Charge transfer with three strictly correlated electrons on 11 sites of a square lattice

A finite lattice model has three electrons, at most one per site. The sites are A (1,0), B (2,0), C (0,1), D (4,0), E (5,0), F (6,0), G (5,1), H (6,1), J (4,2), K (5,2), L (4,3):

    A B   D E F
  C         G H
          J K
          L

The gate-screened pair energy 100(1/r − 1/√(r² + 4)) is rounded to w = 55, 30, 15, 11, 6, 6, 5, 3, 3, 2, 2, 2, 1, 1, 1, 1 at squared distances r² = 1, 2, 4, 5, 8, 9, 10, 13, 16, 17, 18, 20, 25, 26, 36, 37. For 0 ≤ x ≤ 0.6 the mean occupations are ρ = A 0.6 − x, B 0.4, C 0.3, D 0.2, E 0.3, F 0.7 − x, G 0.2, H 0.2, J x, K 0.1, L x. A plan is a mixture of configurations (lists of occupied sites) with these means, and V(x) is the least mean repulsion of any plan.

The pair energies are
   B  C  D  E  F  G  H  J  K  L
A 55 30  6  3  1  2  1  3  2  2
B    11 15  6  3  5  2  6  3  3
C        2  1  1  1  1  2  1  2
D          55 15 30 11 15 11  6
E             55 55 30 11 15  5
F                30 55  6 11  3
G                   55 30 55 11
H                      11 30  6
J                         55 55
K                            30

Lower bounds. For a potential u on the sites, let c be the least of repulsion minus summed u over the 165 configurations. Averaging over a plan gives V(x) ≥ c + Σ u_i ρ_i(x), a line of slope u_J + u_L − u_A − u_F. Each u below is optimal at the stated x, and a configuration that attains c is in brackets.
1. At x = 0, u = (10, 13, 6, 16, 32, 29, 27, 25, 4, 8, 0) has c = 22 − 55 = −33 (ADF) and Σuρ = 57.3 − 35x, so V ≥ 24.3 − 35x.
2. At x = 0.6, u = (3, 8, 0, 20, 16, 9, 21, 13, 65, 37, 57) has c = 17 − 84 = −67 (AEJ) and Σuρ = 30.6 + 110x, so V ≥ −36.4 + 110x.
3. Lines 1 and 2 cross at x ≈ 0.42, where u = (1, 6, 0, 18, 20, 15, 25, 17, 15, 17, 9) has c = 10 − 31 = −21 (AFJ) and Σuρ = 33.2 + 8x, so V ≥ 12.2 + 8x.
4. Lines 1 and 3 cross at x ≈ 0.28, where u = (3, 7, 0, 20, 27, 20, 32, 16, 9, 12, 2) has c = 17 − 39 = −22 (AEJ) and Σuρ = 41.5 − 12x, so V ≥ 19.5 − 12x.
5. Lines 2 and 3 cross at x ≈ 0.48, where u = (1, 6, 0, 18, 20, 15, 25, 17, 39, 41, 33) has c = 10 − 55 = −45 (AFJ) and Σuρ = 35.6 + 56x, so V ≥ −9.4 + 56x.
6. Lines 1 and 4 cross at x ≈ 0.21, where u = (6, 10, 4, 16, 30, 24, 29, 20, 6, 9, 0) has c = 10 − 36 = −26 (AEL) and Σuρ = 48.5 − 24x, so V ≥ 22.5 − 24x.
7. Lines 3 and 4 cross at x ≈ 0.37, where u = (1, 6, 0, 18, 33, 28, 38, 30, 15, 17, 9) has c = 33 − 67 = −34 (AFG) and Σuρ = 51.4 − 5x, so V ≥ 17.4 − 5x.
8. Lines 1 and 6 cross at x ≈ 0.16, where u = (8, 12, 4, 17, 33, 28, 28, 24, 5, 8, 0) has c = 22 − 53 = −31 (ADF) and Σuρ = 54.9 − 31x, so V ≥ 23.9 − 31x.

Upper bounds. At both ends, and wherever the highest line changes, a plan attains it:
x = 0: 0.2 ADF + 0.2 AEH + 0.2 AFG + 0.2 BCF + 0.1 BCE + 0.1 BFK costs 0.2·22 + 0.2·34 + 0.2·33 + 0.2·15 + 0.1·18 + 0.1·17 = 24.3.
Lines 1 and 8, x = 0.4/4 = 0.1: 0.2 AFG + 0.2 BCE + 0.1 ADH + 0.1 AEH + 0.1 AFJ + 0.1 BFK + 0.1 BFL + 0.1 CDF costs 0.2·33 + 0.2·18 + 0.1·18 + 0.1·34 + 0.1·10 + 0.1·17 + 0.1·9 + 0.1·18 = 20.8.
Lines 8 and 6, x = 1.4/7 = 0.2: 0.2 AFG + 0.2 AFJ + 0.2 BEL + 0.2 CDH + 0.1 BCE + 0.1 BFK costs 0.2·33 + 0.2·10 + 0.2·14 + 0.2·14 + 0.1·18 + 0.1·17 = 17.7.
Lines 6 and 4, x = 3/12 = 0.25: 0.25 BEL + 0.2 AFJ + 0.2 CDH + 0.15 AFG + 0.1 BFK + 0.05 BCG + 0.05 CEJ costs 0.25·14 + 0.2·10 + 0.2·14 + 0.15·33 + 0.1·17 + 0.05·17 + 0.05·14 = 16.5.
Lines 4 and 7, x = 2.1/7 = 0.3: 0.2 AFJ + 0.2 BEL + 0.2 CDH + 0.1 AFG + 0.1 BFK + 0.1 BGL + 0.1 CEJ costs 0.2·10 + 0.2·14 + 0.2·14 + 0.1·33 + 0.1·17 + 0.1·19 + 0.1·14 = 15.9.
Lines 7 and 3, x = 5.2/13 = 0.4: 0.2 AFJ + 0.2 BGL + 0.2 CEJ + 0.1 BEL + 0.1 BFK + 0.1 CDH + 0.1 DHL costs 0.2·10 + 0.2·19 + 0.2·14 + 0.1·14 + 0.1·17 + 0.1·14 + 0.1·23 = 15.4.
Lines 3 and 5, x = 21.6/48 = 0.45: 0.25 CEJ + 0.2 BGL + 0.15 AFJ + 0.15 DHL + 0.05 BEL + 0.05 BFJ + 0.05 BFK + 0.05 BHL + 0.05 CDK costs 0.25·14 + 0.2·19 + 0.15·10 + 0.15·23 + 0.05·14 + 0.05·15 + 0.05·17 + 0.05·11 + 0.05·14 = 15.8.
Lines 5 and 2, x = 27/54 = 0.5: 0.3 CEJ + 0.2 BGL + 0.1 AFJ + 0.1 BFJ + 0.1 BHL + 0.1 DHL + 0.1 DKL costs 0.3·14 + 0.2·19 + 0.1·10 + 0.1·15 + 0.1·11 + 0.1·23 + 0.1·47 = 18.6.
x = 0.6: 0.2 BGL + 0.2 BHJ + 0.2 CEJ + 0.1 CDL + 0.1 DKL + 0.1 EJL + 0.1 FJL costs 0.2·19 + 0.2·19 + 0.2·14 + 0.1·10 + 0.1·47 + 0.1·71 + 0.1·64 = 29.6.
Mixing neighbouring plans attains it in between, so V is exact throughout. Its greatest sag below its end-to-end chord is 12.48, and relative to that the largest gap was 47% with 2 lines, 13% with 3, 10% with 4, 4.0% with 5, 3.6% with 6 and 2.0% with 7.

At a kink two potentials are optimal, so their difference stops a combination of counts n from fluctuating:
x | slope | in every optimal plan
0.1 | −35 → −31 | 3n(AC) + 2n(BFH) + n(KL) = 5, and also n(ABCFH) = 2
0.2 | −31 → −24 | 5n(FH) + 4n(E) + 3n(AB) + 2n(D) + n(CL) = 8, and also n(ABD) = 1
0.25 | −24 → −12 | 8n(D) + 7n(GJK) + 6n(L) + n(ABE) = 8, and also n(DGJKL) = 1
0.3 | −12 → −5 | 8n(H) + 2n(F) + n(L) − n(K) − 6n(C) − 7n(B) − 8n(AD) = −6, and also n(ABC) = 1
0.4 | −5 → 8 | n(EFGH) = 1
0.45 | 8 → 56 | n(JKL) = 1
0.5 | 56 → 110 | 15n(J) + 14n(L) + 3n(ABD) + 2n(C) − n(F) = 17, and also n(JL) = 1
For any bias b between 56 and 110, V(x) − bx is least at x = 0.5.